Positive kernels for the spin-1 chain with Ising couplings 1/r³, short-range XX bonds, single-ion anisotropy and short-range Ising bonds

Each site n ∈ ℤ has a spin Sₙ of length 1 (ħ = 1), and

H = Σₙ Σᵣ J(r) SᶻₙSᶻₙ₊ᵣ + Σₙ [0.25 (SˣₙSˣₙ₊₁ + SʸₙSʸₙ₊₁) + (Sᶻₙ)² − 0.5 SᶻₙSᶻₙ₊₁],

with J(r) = 1/r³ for every r ≥ 1. Bound the ground-state energy per site, e, with no cut-off on the range.

Bounds are rounded outwards (lower ones down, upper ones up), and each term of a lower bound is rounded down. Gaps and percentages come from the printed numbers.

For a block of ℓ adjacent spins with total spin T, let Q(ℓ) = (Tᶻ)² ≥ 0. Summed over positions, it holds each pair at distance r < ℓ with weight 2(ℓ − r), and each (Sᶻₙ)² with weight ℓ. Since J = 1, 1/8, 1/27, 1/64, 1/125, 1/216, … is convex, the numbers a(ℓ) = [J(ℓ − 1) − 2J(ℓ) + J(ℓ + 1)]/2 are positive: a(4) ≈ 0.00689, a(5) ≈ 0.00213, a(6) ≈ 0.000828, a(7) ≈ 0.000376, …. Per site, the sum of a(ℓ)Q(ℓ) over ℓ ≥ 4 is ½G(0) (Sᶻₙ)² + Σᵣ G(r) SᶻₙSᶻₙ₊ᵣ, where G equals J for r ≥ 3 and continues inwards along a straight line, G(2) = 101/1728, G(1) = 23/288 and G(0) = 175/1728. G is called a positive kernel because this operator is nonnegative.

Taking that operator out of H leaves J − G = 265/288 at r = 1 and 115/1728 at r = 2, the short-range terms, and the self-energy −(175/3456) (Sᶻₙ)². This is the sum of the translates of

K = (121/576) (Sᶻ₁Sᶻ₂ + Sᶻ₂Sᶻ₃) + (115/1728) Sᶻ₁Sᶻ₃ + (1/8) (Sˣ₁Sˣ₂ + Sʸ₁Sʸ₂ + Sˣ₂Sˣ₃ + Sʸ₂Sʸ₃) + (3281/10368) [(Sᶻ₁)² + (Sᶻ₂)² + (Sᶻ₃)²],

and so at least K's lowest level per site. The sectors of K begin at −0.1245 for total Sᶻ = 0 (7 states), 0.094 for ±1 (6), 0.580 for ±2 (3) and 4963/3456 ≈ 1.436 for ±3 (1). So e ≥ −0.1245.

A matrix-product state of bond dimension 24, with blocks of over 49 spins bounded piecewise by Cauchy–Schwarz, gives e ≤ −0.0777. It has ⟨Q(4)⟩ = 0.10, ⟨Q(5)⟩ = 0.10, ⟨Q(6)⟩ = 0.10, ⟨Q(7)⟩ = 0.10 and ⟨Q(12)⟩ = 0.10. Its Σ a(ℓ)⟨Q(ℓ)⟩ over 4 ≤ ℓ ≤ 49 is 0.0010, which is 2% of the gap from −0.0777 down to −0.1245.

Using only blocks with ℓ ≥ 6 gives G(0), …, G(4) ≈ 0.0249, 0.0215, 0.0181, 0.0147, 0.01137, so J − G ≈ 0.9785, 0.1069, 0.0223, 0.0043. Sharing each remaining term unevenly among its copies on five spins gives

K = 0.02 Sᶻ₁Sᶻ₂ + 0.22 Sᶻ₂Sᶻ₃ + 0.2185 Sᶻ₃Sᶻ₄ + 0.02 Sᶻ₄Sᶻ₅ + 0.02 Sᶻ₁Sᶻ₃ + 0.0669 Sᶻ₂Sᶻ₄ + 0.02 Sᶻ₃Sᶻ₅ + 0.01115 Sᶻ₁Sᶻ₄ + 0.01115 Sᶻ₂Sᶻ₅ + 0.0043 Sᶻ₁Sᶻ₅ + 0.04 (Sˣ₁Sˣ₂ + Sʸ₁Sʸ₂) + 0.08 (Sˣ₂Sˣ₃ + Sʸ₂Sʸ₃) + 0.09 (Sˣ₃Sˣ₄ + Sʸ₃Sʸ₄) + 0.04 (Sˣ₄Sˣ₅ + Sʸ₄Sʸ₅) + 0.28 (Sᶻ₂)² + 0.4276 (Sᶻ₃)² + 0.28 (Sᶻ₄)².

The lowest sectors of K begin at −0.0814 for total Sᶻ = 0, −0.076 for ±1, −0.063 for ±2 and 0.211 for ±3. So e ≥ −0.0814 − 0.0002 (rounding of the couplings) = −0.0816.

Below, couplings that fit in a cluster are bounded by minimizing over density matrices with equal left and right marginals. The longer ones are each set to their least value, −J(r), or absorbed in a kernel that equals J at those distances. It is the straight line, or an optimized one that may hold any squares of weighted sums of 25 adjacent spins. A gap is the distance to −0.0777 as a fraction of that bound's depth below the infinite-temperature energy of 2/3.

spins | ΣJ beyond the cluster | bond by bond | gap | straight line | gap | optimized | gap | its time
3 | 0.077 | −0.183 | 14% | −0.103 | 3.4% | −0.102 | 3.3% | 0.07 s
4 | 0.040 | −0.127 | 6.6% | −0.0857 | 1.1% | −0.0853 | 1.0% | 0.1 s
5 | 0.024 | −0.106 | 3.8% | −0.0807 | 0.40% | −0.0805 | 0.38% | 0.4 s

Altogether −0.0805 ≤ e ≤ −0.0777. The lower bound comes from the table's optimized entry for five spins, by a separate certificate that is not printed. On five spins the optimized kernel leaves a gap of 0.0028, 10 times smaller than the 0.0283 from bounding far bonds one by one. The kernels there, and the uncertified means of SᶻₙSᶻₙ₊ᵣ, are:

r | J | straight-line G | optimized G | mean with the optimized G | in the trial state
0 | – | 0.0249 | 0.0354 | – | –
1 | 1.0 | 0.0215 | 0.0330 | −0.047 | −0.043
2 | 0.13 | 0.0181 | 0.0273 | −0.003 | −0.002
3 | 0.037 | 0.0147 | 0.0205 | −0.003 | −0.0004
4 | 0.016 | 0.0114 | 0.0136 | −0.047 | −0.0001